Magnetization curves of an Ising model on the square lattice, with J₁, J₂, J₃, J₄ and J₅

The infinite square lattice consists of the integer points (x, y), with metric R² = x² + y². Each site has a spin σ = ±1, and H = Σ J σᵢσⱼ, counting each pair once, with couplings labelled by symmetry class.

class | R² | example | pairs per site
1 | 1 | (0,0) to (1,0) | 2
2 | 2 | (0,0) to (1,1) | 2
3 | 4 | (0,0) to (2,0) | 2
4 | 5 | (0,0) to (2,1) | 4
5 | 8 | (0,0) to (2,2) | 2

Bound the least energy per site E₀ at each magnetization M from 0 to 1, for (J₁, J₂, J₃, J₄, J₅) = (4, 1, 4, 4, −4), (20, 6, 2, 1, 1), (8, 3, 1, 1, 1) and (6, 4, −3, 1, 3).

With spatial averages M = ⟨σ⟩ and C = ⟨σᵢσⱼ⟩, the energy per site is E = 2J₁C₁ + 2J₂C₂ + 2J₃C₃ + 4J₄C₄ + 2J₅C₅. An inequality that holds in every state of a small cluster can be averaged over all the cluster's symmetry images. That makes it a linear constraint on these moments in any configuration, periodic or not. Below, a, b, c, … are the values on a cluster's sites, in order, and brackets give the classes of their pairs. Coexisting domains of two structures attain the chord between their points (M, E). Kanamori's method proves a chord to be E₀ by writing E minus the chord as a sum of nonnegative terms.

For (4, 1, 4, 4, −4), E = 8C₁ + 2C₂ + 8C₃ + 16C₄ − 8C₅. A search of periodic cells suggests these structures, with moments (M, C₁, C₂, C₃, C₄, C₅):
I: σ = −1 only where x + y ≡ 0 mod 2 (2-site √2×√2 cell); (0, −1, 1, 1, −1, 1); E = −22
II: σ = −1 only at (0,0), (1,1), (1,3), with periods (2,2), (2,−2) (8-site 2√2×2√2 cell); (1/4, −1/2, 1/2, 1/2, −1/2, 1); E = −15
III: σ = −1 only where x − y ≡ 0 mod 4 (4-site cell); (1/2, 0, 1/2, 0, 0, 1); E = −7
IV: σ = −1 only at (0,0), with periods (2,2), (2,−2) (8-site 2√2×2√2 cell); (3/4, 1/2, 1/2, 1/2, 1/2, 1); E = 9
V: σ = +1 everywhere; (1, 1, 1, 1, 1, 1); E = 26

On the pair a (0,0), b (2,1) [in class 4], L₁ = ⟨(1−a)(1−b)⟩ = 1 − 2M + C₄ ≥ 0.
On the triangle a (0,0), b (1,0), c (2,2) [ab in class 1; bc in 4; ac in 5], ⟨(b+c−a)²⟩ = 3 − 2C₁ + 2C₄ − 2C₅ ≥ 1, as the sum is odd, so L₂ = 1 − C₁ + C₄ − C₅ ≥ 0.
On a (−1,0), b (0,0), c (1,0), d (0,2) [ab, bc in 1; ac, bd in 3; ad, cd in 4], ⟨(a+b+c+d−1)²⟩ = 5 − 8M + 4C₁ + 4C₃ + 4C₄ ≥ 1, so L₃ = 1 − 2M + C₁ + C₃ + C₄ ≥ 0.
On the square a (0,0), b (1,0), c (0,1), d (1,1) [ab, ac, bd, cd in 1; ad, bc in 2], ⟨(a+b+c+d−1)²⟩ = 5 − 8M + 8C₁ + 4C₂ ≥ 1, so L₄ = 1 − 2M + 2C₁ + C₂ ≥ 0.
Chord I–II is exact, as E − (28M − 22) = 4L₁ + 4L₂ + 8L₃ + 2L₄ + 4(1 − C₅) ≥ 0.
On a (−1,0), b (0,0), c (1,0), d (2,0), e (−1,1), f (0,1), g (1,1), k (2,1), l (0,2) [ab, ae, bc, bf, cd, cg, dk, ef, fg, fl, gk in 1; af, be, bg, cf, ck, dg, el, gl in 2; ac, bd, bl, eg, fk in 3; ag, al, bk, ce, cl, df, kl in 4; dl in 5; ad, ek in a further class 6, with R² = 9; ak, de in a further class 7, with R² = 10], ⟨(a+b+c−d+e+f+g+k+2l−3)²⟩ = 21 − 48M + 16C₁ + 16C₂ + 8C₃ + 16C₄ − 4C₅ ≥ 1, so L₅ = 5 − 12M + 4C₁ + 4C₂ + 2C₃ + 4C₄ − C₅ ≥ 0.
Chord II–III is exact, as E − (32M − 23) = 6L₁ + L₂ + 7L₃ + (1/2)L₅ + (13/2)(1 − C₅) ≥ 0.
On (0,0), (2,0) [in class 3], L₆ = ⟨(1−a)(1−b)⟩ = 1 − 2M + C₃ ≥ 0.
On (0,0), (1,0) [in class 1], L₇ = ⟨(1−a)(1−b)⟩ = 1 − 2M + C₁ ≥ 0.
On the sites of L₅, ⟨(a+b+c−d+e+f+g+k+2l−5)²⟩ = 37 − 80M + 16C₁ + 16C₂ + 8C₃ + 16C₄ − 4C₅ ≥ 1, so L₈ = 9 − 20M + 4C₁ + 4C₂ + 2C₃ + 4C₄ − C₅ ≥ 0.
Chord III–IV is exact, as E − (64M − 39) = 14L₁ + 7L₆ + 6L₇ + (1/2)L₈ + (15/2)(1 − C₅) ≥ 0.
On (0,0), (1,1) [in class 2], L₉ = ⟨(1−a)(1−b)⟩ = 1 − 2M + C₂ ≥ 0.
Chord IV–V is exact, as E − (68M − 42) = 16L₁ + 8L₆ + 8L₇ + 2L₉ + 8(1 − C₅) ≥ 0.

So in a field, with energy E − hM, M = 0 for 0 < h < 28, M = 1/4 for 28 < h < 32, M = 1/2 for 32 < h < 64, M = 3/4 for 64 < h < 68 and M = 1 for h > 68. A linear program at fixed M also bounds E₀, starting from the range that the one-site moment leaves each term alone (Fréchet's inequalities). The table gives its bound at the M of I, II, III and IV as larger clusters are admitted, and the worst gap there, relative to the 22 by which I beats a random arrangement with the same M, which has E = 0.

M | 0 | 1/4 | 1/2 | 3/4 | gap
each term alone (Fréchet) | −42 | −25 | −8 | 9 | 91%
plus L on ≤ 3 sites | −42 | −25 | −8 | 9 | 91%
plus L on ≤ 4 sites | −22 | −15 | −8 | 9 | 4.5%
plus L on ≤ 9 sites | −22 | −15 | −7 | 9 | 0

For (20, 6, 2, 1, 1), E = 40C₁ + 12C₂ + 4C₃ + 4C₄ + 2C₅. The candidates are:
I: M = 0, E = −26
VI: σ = −1 only where x − y ≡ 0, 2 mod 5 (5-site cell); (1/5, −3/5, 3/5, 1/5, −1/5, 1/5); E = −82/5
VII: σ = −1 only where x − y ≡ 0 mod 3 (3-site cell); (1/3, −1/3, 1/3, −1/3, 1/3, 1/3); E = −26/3
VIII: σ = −1 only where 2x − y ≡ 0, 3 mod 7 (7-site cell); (3/7, −1/7, 1/7, 1/7, 3/7, −1/7); E = −2
IX: σ = −1 only where 2x + y ≡ 0 mod 4 (4-site cell); (1/2, 0, 0, 1/2, 1/2, 0); E = 4
X: σ = −1 only where 2x − y ≡ 0 mod 5 (5-site √5×√5 cell); (3/5, 1/5, 1/5, 1/5, 3/5, 1/5); E = 14
XI: σ = −1 only at (0,0), with periods (3,0), (0,3) (9-site 3×3 cell); (7/9, 5/9, 5/9, 5/9, 5/9, 5/9); E = 310/9
V: M = 1, E = 62

On (0,0), (1,1), (2,2) [ab, bc in 2; ac in 5], (a−b+c)² ≥ 1 gives L₁₀ = 1 − 2C₂ + C₅ ≥ 0.
Chord I–VI is exact, as E − (48M − 26) = 4L₃ + 16L₄ + 4L₇ + 2L₁₀ ≥ 0.
On a (0,0), b (1,0), c (2,0), d (0,1), e (1,1), f (2,1), g (0,2), k (1,2), l (2,2), add these lines, whose means follow the arrows:
  −4(b + d + f + k) − 5(a + c + g + l) → −36M
  2(ab + ad + bc + cf + dg + fl + gk + kl) → 16C₁
  bd + bf + dk + fk − (ae + ce + eg + el) → 0, in class 2
  2(ac + ag + cl + gl) → 8C₃
  af + ak + bg + bl + cd + ck + dl + fg → 8C₄
  2(al + cg) → 4C₅
Over 2⁹ states the least sum is −16, so L₁₁ = 4 − 9M + 4C₁ + 2C₃ + 2C₄ + C₅ ≥ 0.
Chord VI–VII is exact, as E − (58M − 28) = 12L₄ + 8L₇ + 2L₁₁ ≥ 0.
On the sites of L₁₁, add:
  −4e − 5(b + d + f + k) − 7(a + c + g + l) → −52M
  2(ab + ad + bc + cf + dg + fl + gk + kl) + be + de + ef + ek → 20C₁
  ae + bd + bf + ce + dk + eg + el + fk → 8C₂
  2(ac + ag + cl + gl) → 8C₃
  af + ak + bg + bl + cd + ck + dl + fg → 8C₄
  2(al + cg) → 4C₅
Over 2⁹ states the least sum is −20, so L₁₂ = 5 − 13M + 5C₁ + 2C₂ + 2C₃ + 2C₄ + C₅ ≥ 0.
Chord VII–VIII is exact, as E − (70M − 32) = 8L₄ + 14L₇ + 2L₁₂ ≥ 0.
On a (0,0), b (1,0), c (2,0), d (0,1), e (1,1), f (0,2) [ab, ad, bc, be, de, df in 1; ae, bd, ce, ef in 2; ac, af in 3; bf, cd in 4; cf in 5], ⟨(a+b+c+d+e+f−3)²⟩ = 15 − 36M + 12C₁ + 8C₂ + 4C₃ + 4C₄ + 2C₅ ≥ 1, so L₁₃ = 7 − 18M + 6C₁ + 4C₂ + 2C₃ + 2C₄ + C₅ ≥ 0.
Chord VIII–IX is exact, as E − (84M − 38) = 4L₄ + 20L₇ + 2L₁₃ ≥ 0.
Chord IX–X is exact, as E − (100M − 46) = 28L₇ + 4L₉ + 2L₁₃ ≥ 0.
On (0,0), (2,2) [in class 5], L₁₄ = ⟨(1−a)(1−b)⟩ = 1 − 2M + C₅ ≥ 0.
On a (0,0), b (1,0), c (2,0), d (0,1), e (1,1), f (2,1), g (0,2), k (1,2), l (2,2) [ab, ad, bc, be, cf, de, dg, ef, ek, fl, gk, kl in 1; ae, bd, bf, ce, dk, eg, el, fk in 2; ac, ag, bk, cl, df, gl in 3; af, ak, bg, bl, cd, ck, dl, fg in 4; al, cg in 5], ⟨(a+b+c+d+e+f+g+k+l−6)²⟩ = 45 − 108M + 24C₁ + 16C₂ + 12C₃ + 16C₄ + 4C₅ ≥ 1, so L₁₅ = 11 − 27M + 6C₁ + 4C₂ + 3C₃ + 4C₄ + C₅ ≥ 0.
Chord X–XI is exact, as E − (115M − 55) = L₆ + 34L₇ + 8L₉ + L₁₄ + L₁₅ ≥ 0.
Chord XI–V is exact, as E − (124M − 62) = 4L₁ + 4L₆ + 40L₇ + 12L₉ + 2L₁₄ ≥ 0.
So M = 0 for 0 < h < 48, M = 1/5 for 48 < h < 58, M = 1/3 for 58 < h < 70, M = 3/7 for 70 < h < 84, M = 1/2 for 84 < h < 100, M = 3/5 for 100 < h < 115, M = 7/9 for 115 < h < 124 and M = 1 for h > 124. At M = 0 the linear program's bound, with Fréchet's inequalities always kept, drops from −26 to −28 without L₃, −46 without L₄ and −28 without L₁₀. No other single L matters there.

For (8, 3, 1, 1, 1), E = 16C₁ + 6C₂ + 2C₃ + 4C₄ + 2C₅. The candidates are:
I: M = 0, E = −10
XII: σ = −1 only where 3x + 2y ≡ 0, 1 mod 6 (6-site cell); (1/3, −1/3, 1/3, 1/3, 0, −1/3); E = −10/3
IX: M = 1/2, E = 3
XIII: σ = −1 only where 3x + y ≡ 0 mod 6 (6-site cell); (2/3, 1/3, 1/3, 2/3, 1/3, 1/3); E = 32/3
XI: M = 7/9, E = 50/3
V: M = 1, E = 30

On the parallelogram a (0,−1), b (0,0), c (2,0), d (2,1) [ab, cd in 1; bc in 3; ac, bd in 4; ad in 5], ⟨(a+b+c+d−1)²⟩ = 5 − 8M + 4C₁ + 2C₃ + 4C₄ + 2C₅ ≥ 1, so L₁₆ = 2 − 4M + 2C₁ + C₃ + 2C₄ + C₅ ≥ 0.
Chord I–XII is exact, as E − (20M − 10) = 6L₄ + 2L₁₆ ≥ 0.
On a (0,−1), b (1,−1), c (−1,0), d (0,0), e (1,0), f (2,0), g (−1,1), k (0,1), l (1,1), m (2,1), o (0,2), p (1,2), add:
  −6(a + b + c + f + g + m + o + p) − 10(d + e + k + l) → −88M
  3(de + dk + el + kl) + 2(ab + ad + be + cd + cg + ef + fm + gk + ko + lm + lp + op) → 36C₁
  2(ae + bd + ck + dg + dl + ek + em + fl + kp + lo) + ac + bf + go + mp → 24C₂
  ak + bl + ce + df + do + ep + gl + km → 8C₃
  af + ag + al + bc + bk + bm + cl + co + dm + dp + eg + eo + fk + fp + gp + mo → 16C₄
  am + bg + cp + fo → 4C₅
Over 2¹² states the least sum is −32, so L₁₇ = 8 − 22M + 9C₁ + 6C₂ + 2C₃ + 4C₄ + C₅ ≥ 0.
Chord XII–IX is exact, as E − (38M − 16) = 7L₇ + L₁₄ + L₁₇ ≥ 0.
On a (0,0), b (1,0), c (0,1), d (1,1), e (2,1), f (1,2), g (2,2) [ab, ac, bd, cd, de, df, eg, fg in 1; ad, bc, be, cf, dg, ef in 2; bf, ce in 3; ae, af, bg, cg in 4; ag in 5], ⟨(a+b+c+d+e+f+g−4)²⟩ = 23 − 56M + 16C₁ + 12C₂ + 4C₃ + 8C₄ + 2C₅ ≥ 1, so L₁₈ = 11 − 28M + 8C₁ + 6C₂ + 2C₃ + 4C₄ + C₅ ≥ 0.
Chord IX–XIII is exact, as E − (46M − 20) = 8L₇ + L₁₄ + L₁₈ ≥ 0.
Chord XIII–XI is exact, as E − (54M − 76/3) = (4/3)L₁ + 12L₇ + (10/3)L₉ + (4/3)L₁₄ + (2/3)L₁₅ ≥ 0.
Chord XI–V is exact, as E − (60M − 30) = 4L₁ + 2L₆ + 16L₇ + 6L₉ + 2L₁₄ ≥ 0.
So M = 0 for 0 < h < 20, M = 1/3 for 20 < h < 38, M = 1/2 for 38 < h < 46, M = 2/3 for 46 < h < 54, M = 7/9 for 54 < h < 60 and M = 1 for h > 60. At M = 0 the linear program's bound drops from −10 to −16 without L₄ and −38/3 without L₁₆. No other single L matters there.

For (6, 4, −3, 1, 3), E = 12C₁ + 8C₂ − 6C₃ + 4C₄ + 6C₅. The candidates are:
XIV: σ = −1 only where 2x + y ≡ 0, 1 mod 4 (4-site cell); (0, −1/2, 0, 0, 1/2, −1); E = −10
XV: σ = −1 only where 3x + 2y ≡ 0, 1, 4, 7, 8 mod 12 (12-site cell); (1/6, −1/3, 0, 1/6, 1/6, −2/3); E = −25/3
XII: M = 1/3, E = −16/3
IX: M = 1/2, E = −1
XIII: M = 2/3, E = 6
V: M = 1, E = 24

On (0,0), (2,0), (0,2) [ab, ac in 3; bc in 5], (b+c−a)² ≥ 1 gives L₁₉ = 1 − 2C₃ + C₅ ≥ 0.
On the sites of L₁₈, ⟨(a+b+c+2d+e+f+g−1)²⟩ = 11 − 16M + 24C₁ + 16C₂ + 4C₃ + 8C₄ + 2C₅ ≥ 1, so L₂₀ = 5 − 8M + 12C₁ + 8C₂ + 2C₃ + 4C₄ + C₅ ≥ 0.
Chord XIV–XV is exact, as E − (10M − 10) = L₁₄ + 4L₁₉ + L₂₀ ≥ 0.
On the sites of L₁₇, add:
  −6(d + e + k + l) − 7(a + b + c + f + g + m + o + p) → −80M
  4(ab + cg + fm + op) + 3(ad + be + cd + ef + gk + ko + lm + lp) + 2(de + dk + el + kl) → 48C₁
  4(ae + bd + ck + dg + em + fl + kp + lo) + ac + bf + go + mp → 36C₂
  2(af + ag + bc + bm + co + fp + gp + mo) + al + bk + cl + dm + dp + eg + eo + fk → 24C₄
  4(am + bg + cp + fo) → 16C₅
Over 2¹² states the least sum is −36, so L₂₁ = 9 − 20M + 12C₁ + 9C₂ + 6C₄ + 4C₅ ≥ 0.
Chord XV–XII is exact, as E − (18M − 34/3) = 2L₄ + (1/3)L₁₄ + 3L₁₉ + (2/3)L₂₁ ≥ 0.
On a (1,0), b (2,0), c (0,1), d (1,1), e (0,2) [ab, ad, cd, ce in 1; ac, bd, de in 2; ae, bc in 4; be in 5], ⟨(a+b+c+d+e−2)²⟩ = 9 − 20M + 8C₁ + 6C₂ + 4C₄ + 2C₅ ≥ 1, so L₂₂ = 4 − 10M + 4C₁ + 3C₂ + 2C₄ + C₅ ≥ 0.
Chord XII–IX is exact, as E − (26M − 14) = 2L₄ + L₁₄ + 3L₁₉ + 2L₂₂ ≥ 0.
Chord IX–XIII is exact, as E − (42M − 22) = 4L₇ + 2L₉ + L₁₄ + L₁₈ + 4L₁₉ ≥ 0.
Chord XIII–V is exact, as E − (54M − 30) = 4L₁ + 12L₇ + 8L₉ + 3L₁₄ + 3L₁₉ ≥ 0.
So M = 0 for 0 < h < 10, M = 1/6 for 10 < h < 18, M = 1/3 for 18 < h < 26, M = 1/2 for 26 < h < 42, M = 2/3 for 42 < h < 54 and M = 1 for h > 54. At M = 0 the linear program's bound drops from −10 to −52/3 without L₁₉ and −34/3 without L₂₀. No other single L matters there.

The searches whose results were kept took 1 s.